Barta's bound for the XXZ model on an 11-site fragment of the body-centred cubic lattice

For 11 spins 1/2, H = Σ (SᵢˣSⱼˣ + SᵢʸSⱼʸ + 0.5 SᵢᶻSⱼᶻ) over 18 bonds: 1–4, 1–5, 2–4, 2–5, 2–6, 2–7, 3–6, 3–7, 4–8, 4–9, 5–8, 5–9, 6–9, 7–9, 8–10, 8–11, 9–10, 9–11. Bound the lowest energy E with total Sᶻ = 1/2, and the step from E to the lowest energy with Sᶻ = 3/2.

Bounds are rounded outwards (lower ones down, upper ones up) unless marked “about”, and the stars' minima are rounded down. Errors and the step's range come from the printed bounds.

Rotating the sublattice {1,2,3,8,9} by π about z (Marshall) makes every exchange element −1/2, so E ≥ min Hψ/ψ for any ψ > 0 on the 462 configurations with 5 spins down. If a counts antiparallel bonds, ψ = 1 has Hψ/ψ = 2.25 − 0.75a. As a is at most 18 and averages 18×2×5×6/(11×10) = 108/11, −11.25 ≤ E ≤ −5.113.

Take ψ = tᵃ with t = 1.17. Exchanging an antiparallel bond's spins adds −½t^(the change in a) to the diagonal energy. The worst configuration at each a:
a | configurations | down spins of the worst | Hψ/ψ
18 | 1 | {1,2,3,8,9} | −2.25 − ½(2t⁻³ + 4t⁻⁴ + 2t⁻⁵ + 6t⁻⁶ + 2t⁻⁷ + 2t⁻⁸) ≥ −6.186
16 | 2 | {4,5,6,7,10} | −1.75 − ½(t⁻² + 2t⁻³ + 5t⁻⁴ + 4t⁻⁵ + 4t⁻⁶) ≥ −5.766
15 | 4 | {1,2,6,8,9} | −1.5 − ½(t³ + t⁻¹ + t⁻³ + 8t⁻⁴ + 4t⁻⁶) ≥ −5.955
14 | 13 | {1,6,7,8,9} | −1.25 − ½(2t + 2t⁻¹ + 6t⁻² + 4t⁻⁴) ≥ −6.534
13 | 8 | {1,3,6,8,9} | −1 − ½(t⁵ + t + 2t⁻² + t⁻³ + 8t⁻⁴) ≥ −5.859
12 | 46 | {3,4,5,8,9} | −0.75 − ½(2t² + 4 + 4t⁻¹ + 2t⁻²) ≥ −6.559
11 | 68 | {4,5,6,8,9} | −0.5 − ½(t³ + t + 8 + t⁻¹) ≥ −6.314
10 | 81 | {2,3,4,5,8} | −0.25 − ½(2t⁴ + 2t² + 2t + 2 + 2t⁻¹) ≥ −6.518
9 | 160 | {2,4,6,8,10} | −½(t³ + 6t² + 2t) ≥ −6.078
8 | 52 | {1,3,4,8,10} | 0.25 − ½(3t⁴ + 3t² + 2t) ≥ −5.785
7 | 12 | {1,2,3,4,6} | 0.5 − ½(t⁵ + 2t⁴ + 2t² + 2t) ≥ −5.010
6 | 15 | {1,2,4,5,8} | 0.75 − ½(2t⁶ + 2t³ + 2t²) ≥ −4.786
So E ≥ −6.559. Raising t worsens the row a = 10, and lowering it a = 12. Numerically, those values of a hold 14% and 21% of the true state's weight.

For comparison, a star of d bonds with Sᶻ = m has its lowest level at −Δ/4 − ½√((d+1)²/4 + (Δ² − 1)m²) if |m| ≤ (d − 1)/2, where Δ = 0.5 is the zz coupling. Its polarized states, at Δd/4, lie higher. H is the sum of the stars of 2, 4 and 6 bonds around {1,2,3,8,9}, with the minima −0.125 − ½√(1.5² − 0.75×0.5²), −0.125 − ½√(2.5² − 0.75×0.5²) and −0.125 − ½√(3.5² − 0.75×0.5²), so E ≥ −2×0.844 − 2×1.357 − 1.862 = −6.264.

The eigenvector certifies −5.73619 ≤ E ≤ −5.73618. Barta's and Rayleigh's bounds, each optimized, with parameters counted after symmetry and errors relative to that upper end:
  tᵃ (1 parameter): −6.558 (14%) and −5.605 (2.3%)
  a factor per bond and site (16 parameters): −6.079 (6.0%) and −5.688 (0.84%)
  + pairs at distance 2 (29 parameters, 0.1 s): −5.911 (3.0%) and −5.7295 (0.12%)
  + all pairs (30 parameters): −5.910 (3.0%) and −5.7295 (0.12%)
Rayleigh's best t is about 1.194, and at its unrounded value Barta's bound is about −6.7.

With 4 spins down, such functions give [−5.389, −5.22]. So by them alone the step lies between −5.389 + 5.7295 = 0.3405 and −5.22 + 5.91 = 0.69. That sector's eigenvector certifies [−5.22719, −5.22718], and the two eigenvectors narrow the difference to [0.50899, 0.50901].